Replacing the long-range repulsion in a C₁₂H₁₂ hydrocarbon with one hexagon by a short-range lower bound

The molecule is C₁₂H₁₂, with the SMILES C=CC=C1C=C(C=C)C=CC1=C. Its 12 carbons, numbered in that order, have one π orbital each, and the 12 bonds are 1–2–…–8, 9–10–11–12, 4–11 and 6–9. The Hamiltonian is H = −Σ tᵢⱼhᵢⱼ + U Σ nᵢ↑nᵢ↓ + Σ Vᵢⱼ(nᵢ − 1)(nⱼ − 1), where hᵢⱼ = Σσ (c†ᵢσ cⱼσ + h.c.) hops along a bond. The hopping tᵢⱼ is 2.2 eV on 2–3, 4–5, 4–11, 6–7, 6–9 and 10–11, and 2.6 eV on the other bonds, with U = 8 eV. The geometry is idealized as flat, with bonds of 1.4 Å, regular rings, radial bonds from the rings and 120° angles in the chains; 1–2–3–4, 2–3–4–11 and 5–6–7–8 are trans. The last sum has each pair of atoms once. At r Å apart, Vᵢⱼ is the screened form U/(2√(1 + 0.6117r²)) rounded to 0.01 eV, which at the shortest distances gives 2.70 eV at 1.40 Å, 1.87 eV at 2.42 Å and 1.66 eV at 2.80 Å.

E₀ is the lowest energy of this finite Pariser–Parr–Pople model with 12 π electrons. How much of the repulsion can a short-range model keep, while staying below it as an operator?

Bounds are rounded outwards (lower ones down, upper ones up), and the uniform repulsion W is rounded down. Errors come from the printed numbers.

Up to one-body terms the repulsion is ½Σᵢⱼ Vᵢⱼnᵢnⱼ, with Vᵢᵢ = U. Some of its rows are:
atom 1: 8.00, 2.70, 1.87, 1.31, 1.16, 0.89, 0.78, 0.65, 0.78, 0.82, 1.02, 0.98
atom 2: 2.70, 8.00, 2.70, 1.87, 1.66, 1.16, 0.98, 0.78, 0.98, 1.02, 1.31, 1.16
atom 3: 1.87, 2.70, 8.00, 2.70, 1.87, 1.31, 1.02, 0.82, 1.16, 1.31, 1.87, 1.66
atom 4: 1.31, 1.87, 2.70, 8.00, 2.70, 1.87, 1.31, 1.02, 1.66, 1.87, 2.70, 1.87
atom 5: 1.16, 1.66, 1.87, 2.70, 8.00, 2.70, 1.87, 1.31, 1.87, 1.66, 1.87, 1.31
atom 6: 0.89, 1.16, 1.31, 1.87, 2.70, 8.00, 2.70, 1.87, 2.70, 1.87, 1.66, 1.16

Put xᵢ = nᵢ − 1, so that Σxᵢ = 0; all eigenvalues below are on such neutral vectors. If V − W is positive semidefinite on them, dropping ½x·(V − W)x can only lower the energy. This is Onsager's argument, and it leaves the repulsion W and a one-body potential. The simpler model's ground state, tried in the full H, also gives an upper bound. A uniform on-site W can be as large as V's least eigenvalue, 4.587 eV, whose charge pattern is (0.04, −0.14, 0.24, −0.49, 0.35, −0.39, 0.16, −0.07, 0.29, −0.29, 0.44, −0.14). With W = 4.58 eV, the dropped term's mean in H's numerical ground state is spread over V's eigenvectors as follows.

eigenvalue v | ⟨x²⟩ along it | ½(v − 4.58)⟨x²⟩
4.587 | 0.5943 | 0.002
4.768 | 0.5154 | 0.048
4.903 | 0.5045 | 0.081
5.120 | 0.4807 | 0.130
5.225 | 0.5087 | 0.164
5.553 | 0.4438 | 0.216
5.945 | 0.2733 | 0.187
6.883 | 0.1249 | 0.144
7.335 | 0.1760 | 0.242
9.293 | 0.0769 | 0.181
10.803 | 0.0617 | 0.192

A small semidefinite program then chooses, for each of three ranges, a W that is positive semidefinite on neutral vectors and makes that mean nearly least, and V − W ⪰ 0 is checked exactly after rounding. The longest-ranged W is not shown. The table has each entry where some W isn't 0.

atom or pair | V | W on-site | W up to one bond
1 | 8.00 | 6.26 | 6.20
2 | 8.00 | 3.74 | 5.35
3 | 8.00 | 5.28 | 5.48
4 | 8.00 | 4.08 | 5.47
5 | 8.00 | 5.30 | 5.42
6 | 8.00 | 3.94 | 5.28
7 | 8.00 | 4.93 | 5.60
8 | 8.00 | 5.30 | 6.17
9 | 8.00 | 4.66 | 5.75
10 | 8.00 | 5.06 | 5.69
11 | 8.00 | 4.01 | 5.06
12 | 8.00 | 5.75 | 5.62
1–2 | 2.70 | 0 | 0.60
2–3 | 2.70 | 0 | 0.30
3–4 | 2.70 | 0 | 0.49
4–5 | 2.70 | 0 | 0.48
4–11 | 2.70 | 0 | 0.39
5–6 | 2.70 | 0 | 0.36
6–7 | 2.70 | 0 | 0.40
6–9 | 2.70 | 0 | 0.45
7–8 | 2.70 | 0 | 0.72
9–10 | 2.70 | 0 | 0.69
10–11 | 2.70 | 0 | 0.35
11–12 | 2.70 | 0 | 0.21

Each interacting model's energy is certified by Barta's inequality in Lieb's cone of spin-reflection-positive states, in about 13 s. The best determinant found, which breaks spin symmetry with |n↑ − n↓| up to 0.64, gives −20.944 eV, which is 2.552 eV above the last row's upper bound. Errors are measured from that bound, as shares of this correlation energy.

W | largest eigenvalue of V − W | dropped term's mean in H's state | Σ⟨nᵢ↑nᵢ↓⟩ in the simpler model | E₀ ≥ | E₀ ≤ | lower bound's error
none (Hartree) | 10.80 | 10.199 | 3.00 | −36.777 | −20.322 | 520%
uniform on-site | 6.22 | 1.587 | 2.06 | −25.208 | −23.358 | 67%
on-site | 6.04 | 1.171 | 2.00 | −24.758 | −23.395 | 49%
up to one bond | 4.35 | 0.556 | 1.94 | −24.077 | −23.469 | 23%
up to two bonds | 2.76 | 0.311 | 1.91 | −23.816 | −23.488 | 13%
all of V | 0.00 | 0.000 | 1.88 | −23.497 | −23.496 | –

Cutting V off in the fluctuations x, while keeping the one-body potential, isn't safe. Taking U alone or U and the bonds' Vᵢⱼ as W leaves least eigenvalues of −3.41 and −3.98 eV in V − W, and gives energies of about −19.248 and −23.380 eV, both above E₀.